Ising model on the square-octagon lattice, with J₁, J₂, J₄, W and h

The infinite square-octagon lattice consists of the integer points (x, y) with exactly one coordinate divisible by 3, with metric R² = x² + y². Each site has a spin σ = ±1, and H = Σ J σᵢσⱼ + Σ W σᵢσⱼσₖ − Σ h σᵢ, counting each pair once, with couplings labelled by symmetry class. W acts on every image of the right triangle (−1,0), (1,0), (0,1) (1 per site).

class | R² | example | pairs per site
1 | 1 | (1,0) to (2,0) | 1/2
2 | 2 | (1,0) to (0,1) | 1
4 | 5 | (2,0) to (0,1) | 2

Bound the ground-state energy per site, E₀, for (J₁, J₂, J₄, W, h) = (−3, 2, 1, 1, 9), (10, 4, 1, −1, 10) and (8, 4, 3, −1, 9).

With spatial averages M = ⟨σ⟩, C = ⟨σᵢσⱼ⟩ and T = ⟨σᵢσⱼσₖ⟩, the energy per site is E = (1/2)J₁C₁ + J₂C₂ + 2J₄C₄ + WT − hM. An inequality that holds in every state of a small cluster can be averaged over all the cluster's symmetry images. That makes it a linear constraint on these moments in any configuration, periodic or not. Below, a, b, c, … are the values on a cluster's sites, in order, and brackets give the classes of their pairs. Each step adds a constraint that the last optimum violates, and minimizes E again. The steps were picked from a wider search, with the final certificate known.

For (−3, 2, 1, 1, 9), E = −9M − (3/2)C₁ + 2C₂ + 2C₄ + T. Term by term, E ≥ −31/2 at the moments (M, C₁, C₂, C₄, T) = (1, 1, −1, −1, −1).
On the pair a (2,0), b (0,1) [in class 4], L₁ = ⟨(1−a)(1−b)⟩ = 1 − 2M + C₄ ≥ 0. It was −2 at the last optimum; now linear programming gives E ≥ −23/2 at (1, 1, −1, 1, −1).
On (1,0), (0,1) [in class 2], L₂ = ⟨(1−a)(1−b)⟩ = 1 − 2M + C₂ ≥ 0. It was −2; now E ≥ −15/2 at (1, 1, 1, 1, −1).
On the right triangle a (−1,0), b (1,0), c (0,1), add these lines, whose means follow the arrows:
  −(a + b) → −2M
  −(ac + bc) → −2C₂
  2abc → 2T
Over 2³ states the least sum is −2, so L₃ = 1 − M − C₂ + T ≥ 0. It was −2; now E ≥ −41/6 at (1/3, 1, −1/3, −1/3, −1).
On the square a (0,−1), b (−1,0), c (1,0), d (0,1), add:
  ab + ac + bd + cd → 4C₂
  2(abc + abd + acd + bcd) → 8T
Over 2⁴ states the least sum is −4, so L₄ = 1 + C₂ + 2T ≥ 0. It was −4/3; now E ≥ −13/2 at (1/2, 1, 0, 0, −1/2).
The certificate is E + 13/2 = 2L₁ + (9/4)L₂ + (1/2)L₃ + (1/4)L₄ + (3/2)(1 − C₁), in which no term is negative. From above, a search of periodic cells suggests σ = −1 only where 3x + y ≡ 1, 2 mod 6 (8-site cell). Per cell 0 of 4, 4 of 8 and 8 of 16 pairs are antiparallel, which matches the optimum, so E₀ = −13/2.
Relative to the ordering energy (a uniformly random configuration’s energy minus this one’s), 13/2, the gap went 138%, 77%, 15%, 5.1%, 0, and dropping one constraint reopens it to 46% (L₁), 62% (L₂), 15% (L₃) or 5.1% (L₄). For general couplings the multipliers are 2J₄ on L₁, (2J₂ − 12J₄ − W + 3h)/8 on L₂, (W + h − 2J₂ − 4J₄)/4 on L₃, (2J₂ + 4J₄ + 3W − h)/8 on L₄ and −J₁/2 on (1 − C₁). Varying W alone, the proof holds for 1/3 ≤ W ≤ 19. Below 1/3 the structure is beaten by σ = +1 everywhere, with moments (1, 1, 1, 1, 1).

For (10, 4, 1, −1, 10), E = −10M + 5C₁ + 4C₂ + 2C₄ − T. With L₁ to L₄, E ≥ −12 at (0, −1, −1, −1, 1).
On (1,0), (2,0), (0,1) [ab in class 1; ac in 2; bc in 4], ⟨(a+b+c)²⟩ = 3 + 2C₁ + 2C₂ + 2C₄ ≥ 1, as the sum is odd, so L₅ = 1 + C₁ + C₂ + C₄ ≥ 0. It was −2; now E ≥ −11 at (1/2, −1, 0, 0, 1).
On (1,0), (2,0) [in class 1], L₆ = ⟨(1−a)(1−b)⟩ = 1 − 2M + C₁ ≥ 0. It was −1; now E ≥ −8 at (1/3, −1/3, −1/3, −1/3, 1).
On the sites of L₃, add:
  −(a + b) → −2M
  ac + bc → 2C₂
  −2abc → −2T
Over 2³ states the least sum is −2, so L₇ = 1 − M + C₂ − T ≥ 0. It was −2/3; now E ≥ −22/3 at (1/3, −1/3, −1/3, −1/3, 1/3).
On a (1,0), b (2,0), c (0,1), d (3,1), e (0,2), f (1,3), add:
  −(d + f) − 3(b + e) − 4(a + c) → −16M
  3(ab + ce) → 6C₁
  4ac + bd + ef → 6C₂
  3(ae + bc) + 2(ad + cf) → 10C₄
  2be − 2df → 0, in a further class 5, with R² = 8
Over 2⁶ states the least sum is −10, so L₈ = 5 − 8M + 3C₁ + 3C₂ + 5C₄ ≥ 0. It was −4/3; now E ≥ −29/4 at (1/4, −1/2, −1/2, 0, 1/4).
The certificate is E + 29/4 = (9/8)L₂ + (27/16)L₅ + (25/8)L₆ + L₇ + (1/16)L₈. Take σ = −1 only at (0,−1), (3,−1), (0,1), (3,1), (−1,3), (1,3), with periods (6,0), (0,6) (16-site cell). Per cell 6 of 8, 12 of 16 and 16 of 32 pairs are antiparallel, which matches the optimum, so E₀ = −29/4.
Relative to the ordering energy, 29/4, the gap went 66%, 52%, 10%, 1.1%, 0, and dropping one constraint reopens it to 6.2% (L₂), 19% (L₅), 41% (L₆), 10% (L₇) or 1.1% (L₈). As C₁ = −1/2 − (1/4)L₂ + (5/8)L₅ + (3/4)L₆ − (1/8)L₈, any configuration within ε of E₀ has −1/2 − 2ε ≤ C₁ ≤ −1/2 + (10/27)ε.

For (8, 4, 3, −1, 9), E = −9M + 4C₁ + 4C₂ + 6C₄ − T. With L₁ to L₈, E ≥ −50/7 at (1/7, −5/7, 1/7, −3/7, 1).
On the sites of L₄, add:
  ab + ac + bd + cd → 4C₂
  −2(abc + abd + acd + bcd) → −8T
Over 2⁴ states the least sum is −4, so L₉ = 1 + C₂ − 2T ≥ 0. It was −6/7; now E ≥ −7 at (0, −1, 1, −1, 1).
On a (0,−1), b (3,−1), c (1,0), d (2,0), e (0,1), f (3,1), g (0,2), k (3,2), add:
  −(c + d + e + f + g + k) → −6M
  2cd + eg + fk → 4C₁
  ac + bd + ce + df → 4C₂
  2(cg + dk) + ad + bc + cf + de → 8C₄
  ab + ef − 2gk → 0, in a further class 6′, with R² = 9
  −(ace + bdf) → −2T
Over 2⁸ states the least sum is −8, so L₁₀ = 4 − 3M + 2C₁ + 2C₂ + 4C₄ − T ≥ 0. It was −1; now E ≥ −27/4 at (1/8, −3/4, 1/4, −1/2, 5/8).
The certificate is E + 27/4 = (5/16)L₅ + (3/8)L₆ + (15/16)L₈ + (3/8)L₉ + (1/4)L₁₀. Take σ = −1 only at (1,−3), (3,−2), (−1,0), (1,0), (5,0), (0,1), (−3,2), (3,2), (−2,3), (2,3), (5,3), (3,4), (0,5), (1,6), with periods (6,6), (6,−6) (32-site cell). Per cell 14 of 16, 12 of 32 and 48 of 64 pairs are antiparallel, which matches the optimum, so E₀ = −27/4.
Relative to the ordering energy, 27/4, the gap went 5.8%, 3.7%, 0, and dropping one constraint reopens it to 2.8% (L₅), 1.6% (L₆), 19% (L₈), 3.7% (L₉) or 3.7% (L₁₀). The simpler choice of σ = −1 only at (0,−1), (3,−1), (0,1), (3,1), (−1,3), (1,3), with periods (6,0), (0,6) (16-site cell) has moments (1/4, −1/2, −1/2, 0, 1/4), so the certificate's nonzero term is L₁₀ = 1, and it lies (1/4)·1 = 1/4 above the lower bound.

The searches whose results were kept took 0.5 s.